Foreseeing from small pieces where a 2-RDM bound needs help: two C–C π bonds and one C–C σ bond of the molecule C#CC=CCN

The molecule C₅H₇N (SMILES C#CC=CCN, with its heavy atoms numbered from the left). Bond lengths in Å: C1–C2 1.20; C2–C3 1.41; C3–C4 1.33. We keep 6 electrons in 6 localized RHF/6-31G* orbitals, and freeze the other 38. Filled in the mean field: 1 = σ(C2–C3), 2 = π(C3–C4), 3 = π(C1–C2). Empty: 4 = π*(C3–C4), 5 = π*(C1–C2), 6 = σ*(C2–C3).

H = Σ h_pq E_pq + ½ Σ (pq|rs)(E_pq E_rs − δ_qr E_ps), where E_pq = a_p†a_q + b_p†b_q, and a and b annihilate up and down electrons. Our bounds are for this finite model, defined by these rounded integrals, with h_pq = h_qp, (pq|rs) = (qp|rs) = (rs|pq) and all others zero. Repulsion integrals under 10 were replaced by their mean field. All energies are in millihartree.
h11 = −3069, h22 = −2039, h33 = −2049, h44 = −1700, h55 = −1739, h66 = −1926, h12 = 1, h16 = −26, h23 = −129, h24 = −266, h25 = 24, h34 = −4, h35 = 319, h45 = −1, h46 = 1
(11|11) = 743, (11|22) = 383, (11|33) = 376, (11|44) = 388, (11|55) = 418, (11|66) = 688, (22|22) = 449, (22|33) = 221, (22|44) = 459, (22|55) = 237, (22|66) = 401, (33|33) = 476, (33|44) = 220, (33|55) = 480, (33|66) = 371, (44|44) = 498, (44|55) = 235, (44|66) = 411, (55|55) = 513, (55|66) = 414, (66|66) = 695
(12|12) = 21, (13|13) = 20, (14|14) = 18, (15|15) = 28, (16|16) = 153, (24|24) = 131, (25|25) = 15, (26|26) = 15, (34|34) = 11, (35|35) = 131, (36|36) = 13, (46|46) = 21, (56|56) = 27
(11|16) = 12, (11|23) = 42, (11|24) = 108, (11|25) = −10, (11|35) = −124, (11|45) = 34, (22|16) = −67, (22|25) = 39, (22|34) = 31, (22|35) = −47, (22|45) = 16, (33|16) = 75, (33|24) = 35, (33|25) = −39, (33|34) = −39, (44|16) = −77, (44|24) = −10, (44|25) = 42, (44|34) = 36, (44|35) = −45, (44|45) = 15, (55|16) = 86, (55|23) = 11, (55|24) = 41, (55|25) = −40, (55|34) = −37, (66|23) = 37, (66|24) = 114, (66|35) = −119, (66|45) = 41
(12|13) = 15, (12|14) = 18, (12|15) = −13, (12|26) = −13, (12|46) = −18, (12|56) = −13, (13|15) = −22, (13|36) = 13, (13|56) = −21, (14|26) = −14, (14|46) = −18, (15|36) = −17, (15|56) = 26, (16|24) = −36, (16|25) = −29, (16|34) = −21, (16|35) = −37, (23|24) = 20, (23|35) = −21, (24|35) = −10, (24|45) = 26, (25|34) = 10, (26|46) = 16, (35|45) = −21, (36|56) = −17

We want to raise a lower bound on the energy E of the lowest singlet. In a large molecule, trying every condition would be too slow. Can small pieces of it, as in the method of increments, tell us which to add? The variational 2-RDM (two-electron reduced density matrix) lower bound, or bootstrap, is a semidefinite program. Its unknowns are the one- and two-body moments (expectation values), and it minimizes ⟨H⟩ under conditions that the true state meets. The moments that it finds, the minimizer, need not be those of any state. They can be taken real, and averaged over spin rotations. We start with the sum rules ⟨N⟩ = 6, ⟨E_pq N⟩ = 6⟨E_pq⟩ and ⟨S²⟩ = 0, and with ⟨O†O⟩ ≥ 0 for every O that removes two electrons (the P condition), adds two (Q) or moves one (G). At each step we try several further conditions, and keep the cheapest that gains at least three quarters as much as the best.

For orbital 1, say, n1 = E11, m1 = 2 − n1, S1 is its spin, and z1, s1 and d1 project on zero, single and double occupation. A configuration lists the number of electrons in each orbital. The upper bound comes from a trial state, here the lowest singlet eigenvector, at −8870.668. Its main configurations, with their weights rounded down, are 222000 93.3%, 202200 3.0%, 220020 2.2%, 022002 0.38%, 211110 0.19%, 121011 0.13%. Numbers are computed in floating point unless they are called proved. Proved bounds are rounded outwards. Unproved energies and gains can be off by 1 in their last digit, as we round them so that they add up. Working uses the printed numbers, an expectation value given without working uses the unrounded moments, and a 0 may be a small number rounded.

We group each empty orbital with the filled one with which it has the largest exchange integral (pq|pq), which gives {1,6}, {2,4} and {3,5}. A piece is a few of these groups, with the other orbitals frozen at their mean-field occupations. P, Q and G are exact for two electrons or two holes, so the error starts with pairs of groups. We compare them with the lowest singlet of each such piece that has two to four empty orbitals.
piece | filled orbitals | largest integral that excites both | gap
{1,2,4,6} | σ(C2–C3) and π(C3–C4) | (16|24) = −36 | 1.135
{1,3,5,6} | σ(C2–C3) and π(C1–C2) | (16|35) = −37 | 1.332
{2,3,4,5} | π(C3–C4) and π(C1–C2) | (24|35) = −10 | 1.563
If these errors simply added, the whole bound's would be 4.030.

Step 1. P, Q and G give −8876.816, which leaves a gap of 6.148. We show a few of the moments, rounded, in units of 10⁻⁴. We mostly pick ones that differ a lot from the trial state's, or that a test below depends on.
moment | meaning | trial state | minimizer
m1m3 | holes in σ(C2–C3) times holes in π(C1–C2) | 24 | 103
m1n6 | holes in σ(C2–C3) times electrons in σ*(C2–C3) | 202 | 277
m2m3 | holes in π(C3–C4) times holes in π(C1–C2) | 60 | 350
m3n4 | holes in π(C1–C2) times electrons in π*(C3–C4) | 92 | 392
n4n5 | electrons in π*(C3–C4) times electrons in π*(C1–C2) | 69 | 352
E53² | a pair from π(C1–C2) to π*(C1–C2) | −3022 | −3158
E61² | a pair from σ(C2–C3) to σ*(C2–C3) | −1278 | −1405
Against the trial state, the minimizer changes the terms of H that move no electrons by +7.35. Among the others, it saves most on moving a pair from σ(C2–C3) to σ*(C2–C3) (−1.96), then a pair from π(C1–C2) to π*(C1–C2) (−1.78), then two electrons from σ(C2–C3) and π(C3–C4) to π*(C1–C2) and σ*(C2–C3) (−1.70).
With K = n4 + n5 + n6 electrons excited, ⟨K(K − 1)⟩/⟨K⟩ would be 1 for double excitations alone. It is 1.07 in the trial state and 1.72 in the minimizer, whose excitations come in larger bunches.

To find the numbered tests, we scan thousands of simple inequalities at the minimizer, and pick a few that it breaks, favouring short ones with a large estimated gain.

Erdahl's T2 condition is ⟨O†O + OO†⟩ ≥ 0 for any sum O of products of a creator followed by two annihilators. The three-body terms cancel.
(1) This tests the amplitude for moving two electrons from σ(C2–C3) and π*(C1–C2) to π(C1–C2) and σ*(C2–C3) with the T2 operators u = E31a6, v = E36a1 and w = E56a6, writing (u,v) for ⟨u†v + vu†⟩.
(u,u) = ⟨m1 − ½ m1m3 − ½ m1n6 + ½ m3n6 − 2 S1·S3⟩ = 156 − ½(103) − ½(277) + ½(91) − 2(−8) = 27.5
(v,v) = ⟨m1 − ½ m1m3 − ½ m1n6 + ½ m3n6 − 2 S3·S6⟩ = 156 − ½(103) − ½(277) + ½(91) − 2(6) = −0.5, which is already impossible
(w,w) = ⟨½ n5 + d6 − ½ n5n6⟩ = ½(570) + 61 − ½(105) = 293.5
(u,v) = ⟨−½ m1 + ¼ m1m3 + ¼ m1n6 − ¼ m3n6 + S1·S3 − S1·S6 + S3·S6⟩ = −½(156) + ¼(103) + ¼(277) − ¼(91) + (−8) − (−24) + 6 = 16.25
(u,w) = ⟨½ E31E65⟩ = ½(226) = 113
(v,w) = ⟨−½ E31E65 − ½ E61E35⟩ = −½(226) − ½(−91) = −67.5
For O = 2u − 2v − w, (O,O) = 4(27.5) + 4(−0.5) + 293.5 − 8(16.25) − 4(113) + 4(−67.5) = −450.5, which is impossible. The trial state gives 124.

T1 is like T2, but for products of three annihilators. Braces limit O to some orbitals. Doublet or quartet limits O to that spin. We can ask that a few orbitals have a positive reduced density matrix, with only the electron numbers and spins that the other orbitals can complete. Its higher moments are new unknowns, shared with any other condition on those orbitals.
A condition's cost is its number of Lagrange multipliers: one for an equation or inequality, and r(r + 1)/2 for each spin block with r rows, which makes 2034 for P, Q and G. Its gain is the rise in the bound when we add it and solve again. Its gain in its piece is defined in the same way, for the piece made of its own orbitals, with the conditions kept so far that lie there.
condition | cost | gain in its piece | gain
T1 on {1,2,4,6} | 220 | 1.112 | 1.230
T1 on {1,3,5,6} | 220 | 1.313 | 1.523
quartet T2 on {1,3,5,6} | 300 | 1.313 | 1.457
quartet T2 on {2,3,4,5} | 300 | 1.538 | 1.825
density matrix of {1,2,4,6} | 860 | 1.135 | 1.688
density matrix of {2,3,4,5} | 860 | 1.563 | 2.219
We keep quartet T2 on {2,3,4,5}, and the gap falls to 4.323.

Step 2.
moment | meaning | trial state | minimizer
m1m2 | holes in σ(C2–C3) times holes in π(C3–C4) | 27 | 151
m2n6 | holes in π(C3–C4) times electrons in σ*(C2–C3) | 28 | 154
n5n6 | electrons in π*(C1–C2) times electrons in σ*(C2–C3) | 27 | 148
S1·S5 | spin correlation of σ(C2–C3) and π*(C1–C2) | 2 | 14
E61² | a pair from σ(C2–C3) to σ*(C2–C3) | −1278 | −1408
⟨K(K − 1)⟩/⟨K⟩ is 1.49, against 1.07 in the trial state.

The negative eigenvalues of the whole T1 matrix, over spin orbitals, add up to −772 in those units, with most weight on products of the orbitals 135 (13%), 246 (13%), 156 (7%) and 126 (7%). Those of T2 add up to −3591, led by 6†35 (4%), 6†16 (3%), 1†16 (3%) and 1†24 (3%).

(2) The spin of π*(C1–C2) can couple to σ(C2–C3) only while that holds one electron, and S1·S5 is −¾ in a singlet and ¼ in a triplet. So S1·S5 ≤ ¼ s1.
⟨¼ s1 − S1·S5⟩ = ¼(27) − 14 = −7.25, which is impossible. The trial state gives 7.7.

(3) This tests the amplitude for moving two electrons from σ(C2–C3) and π*(C1–C2) to π(C1–C2) and σ*(C2–C3) with the T2 operators u = E51a6, v = E31a1 and w = E56a1.
(u,u) = ⟨n6 + ½ m1n5 − ½ m1n6 − ½ n5n6 − 2 S1·S5⟩ = −14, which is already impossible
(v,v) = ⟨½ m3 + z1 − ½ m1m3⟩ = 297
(w,w) = ⟨n6 + ½ m1n5 − ½ m1n6 − ½ n5n6 − 2 S5·S6⟩ = 44
(u,v) = ⟨−½ E31E65 − ½ E61E35⟩ = −73
(u,w) = ⟨−½ n6 − ¼ m1n5 + ¼ m1n6 + ¼ n5n6 + S1·S5 − S1·S6 + S5·S6⟩ = 9
(v,w) = ⟨½ E31E65⟩ = 111
For O = 2u + v − w, (O,O) = 4(−14) + 297 + 44 + 4(−73) − 4(9) − 2(111) = −265, which is impossible. The trial state gives 134.

T2′ extends T2 by letting each of its two squares add its own single annihilators, on any of the same orbitals, to O.
condition | cost | gain in its piece | gain
quartet T2 on {1,2,4,6} | 300 | 1.112 | 0.774
density matrix of {1,2,4,6} | 860 | 1.135 | 1.377
density matrix of {1,3,5,6} | 860 | 1.332 | 1.758
density matrix of {2,3,4,5} | 860 | 0.025 | 0.394
T2′ on {1,3,5,6} | 2928 | 1.332 | 1.557
T2′ on {2,3,4,5} | 2928 | 0.025 | 0.109
We keep the density matrix of {1,3,5,6}, and the gap falls to 2.565.

Step 3. The unit is now 10⁻⁵.
moment | meaning | trial state | minimizer
m1m2 | holes in σ(C2–C3) times holes in π(C3–C4) | 271 | 1066
m1n4 | holes in σ(C2–C3) times electrons in π*(C3–C4) | 261 | 1025
m1n6 | holes in σ(C2–C3) times electrons in σ*(C2–C3) | 2019 | 2392
E21² | a pair from σ(C2–C3) to π(C3–C4) | 336 | 766
E61E52 | electrons from σ(C2–C3) to σ*(C2–C3) and from π(C3–C4) to π*(C1–C2) | 5160 | 6854
⟨K(K − 1)⟩/⟨K⟩ is 1.32, against 1.07 in the trial state.

(4) This tests the amplitude for moving a pair from σ(C2–C3) to π(C3–C4) with the T2′ operators u = n6a2, v = m1a2 and w = E21a1.
(u,u) = ⟨n6 + 2 d6⟩ = 1415 + 2(491) = 2397
(v,v) = ⟨m1 + 2 z1⟩ = 1440 + 2(504) = 2448
(w,w) = ⟨½ m2 + z1 − ½ m1m2⟩ = ½(7063) + 504 − ½(1066) = 3502.5
(u,v) = ⟨m1n6⟩ = 2392
(u,w) = 0
(v,w) = ⟨E21²⟩ = 766
For O = 6u − 6v + w, (O,O) = 36(2397) + 36(2448) + 3502.5 − 72(2392) + 12(0) − 12(766) = −3493.5, which is impossible. The trial state gives 3166.

condition | cost | gain in its piece | gain
T1 on {1,2,4,6} | 220 | 1.112 | 0.634
T1 on {2,3,4,5} | 220 | 0.000 | 0.189
T2′ on {1,2,4,6} | 2928 | 1.134 | 0.750
T2′ on {1,3,5,6} | 2928 | 0.000 | 0.000
The last addition has cut the gain of T2′ on {1,3,5,6} from 1.557 to 0.000. We keep T1 on {1,2,4,6}, and the gap falls to 1.931.

Step 4. The unit is now 10⁻⁴.
moment | meaning | trial state | minimizer
m2m3 | holes in π(C3–C4) times holes in π(C1–C2) | 60 | 149
m2n5 | holes in π(C3–C4) times electrons in π*(C1–C2) | 82 | 165
n4n5 | electrons in π*(C3–C4) times electrons in π*(C1–C2) | 69 | 159
E41E62 | electrons from σ(C2–C3) to π*(C3–C4) and from π(C3–C4) to σ*(C2–C3) | 181 | 348
E61E52 | electrons from σ(C2–C3) to σ*(C2–C3) and from π(C3–C4) to π*(C1–C2) | 516 | 648
Against the trial state, the minimizer changes the terms of H that move no electrons by +3.30. Among the others, it saves most on moving two electrons from σ(C2–C3) and π(C3–C4) to π*(C1–C2) and σ*(C2–C3) (−0.77), then two electrons from σ(C2–C3) and π(C3–C4) to π*(C3–C4) and σ*(C2–C3) (−0.63), then a pair from π(C1–C2) to π*(C1–C2) (−0.61).
⟨K(K − 1)⟩/⟨K⟩ is 1.28, against 1.07 in the trial state.

The negative eigenvalues of T1 add up to −363, led by 246 (12%), 124 (11%), 135 (10%) and 356 (8%). Those of T2 add up to −1330, led by 6†24 (4%), 1†24 (4%), 5†24 (3%) and 2†26 (3%).

condition | cost | gain in its piece | gain
T1 on {2,3,4,5} | 220 | 0.000 | 0.250
quartet T2 on {1,2,4,6} | 300 | 0.000 | 0.000
density matrix of {1,2,4,6} | 860 | 0.023 | 0.413
T2′ on {1,2,4,6} | 2928 | 0.022 | 0.116
T2′ on {1,3,5,6} | 2928 | 0.000 | 0.000
The last addition has raised the gain of T1 on {2,3,4,5} from 0.189 to 0.250. We keep the density matrix of {1,2,4,6}, and the gap falls to 1.518.

Step 5.
moment | meaning | trial state | minimizer
m2m3 | holes in π(C3–C4) times holes in π(C1–C2) | 60 | 155
m2n5 | holes in π(C3–C4) times electrons in π*(C1–C2) | 82 | 170
n4n5 | electrons in π*(C3–C4) times electrons in π*(C1–C2) | 69 | 165
E53² | a pair from π(C1–C2) to π*(C1–C2) | −3022 | −3061
E61E52 | electrons from σ(C2–C3) to σ*(C2–C3) and from π(C3–C4) to π*(C1–C2) | 516 | 647
⟨K(K − 1)⟩/⟨K⟩ is 1.25, against 1.07 in the trial state.

condition | cost | gain in its piece | gain
T1 on {2,3,4,5} | 220 | 0.000 | 0.281
quartet T2 on {1,2,4,6} | 300 | 0.000 | 0.000
quartet T2 on {1,3,5,6} | 300 | 0.000 | 0.000
density matrix of {2,3,4,5} | 860 | 0.025 | 0.769
T2′ on {1,2,4,6} | 2928 | 0.000 | 0.000
T2′ on {1,3,5,6} | 2928 | 0.000 | 0.000
We keep the density matrix of {2,3,4,5}, and the gap falls to 0.749.

At five of the five steps, a condition with the largest gain in its piece also gained most in the whole. But at one of those steps it shared that largest gain with one that did worse in the whole. These five additions cost 3100. Leaving out each addition in turn would lose 0.000, 1.704, 0.000, 0.549 and 0.769. So quartet T2 on {2,3,4,5}, for one, could now be dropped. For comparison, P, Q and G would leave 0.849 with all of T1 at a cost of 2695, or 0.112 with all of T2′ at a cost of 30201.

For the conditions that we kept, the Lagrange multipliers write H as a constant plus terms with nonnegative expectation values (a sum-of-squares certificate, too long to print). Rounding them and the trial state, checking in exact arithmetic and rounding the result outwards proves −8871.418 ≤ E ≤ −8870.668.
Evaluating the certificate in the trial state shows where the remaining gap is, rounded so as to add up: 0.027 in P, 0.053 in Q, 0.399 in G, 0.042 in the density matrix of {1,3,5,6}, 0.053 in the density matrix of {1,2,4,6} and 0.175 in the density matrix of {2,3,4,5}. The other conditions have under 0.001 each.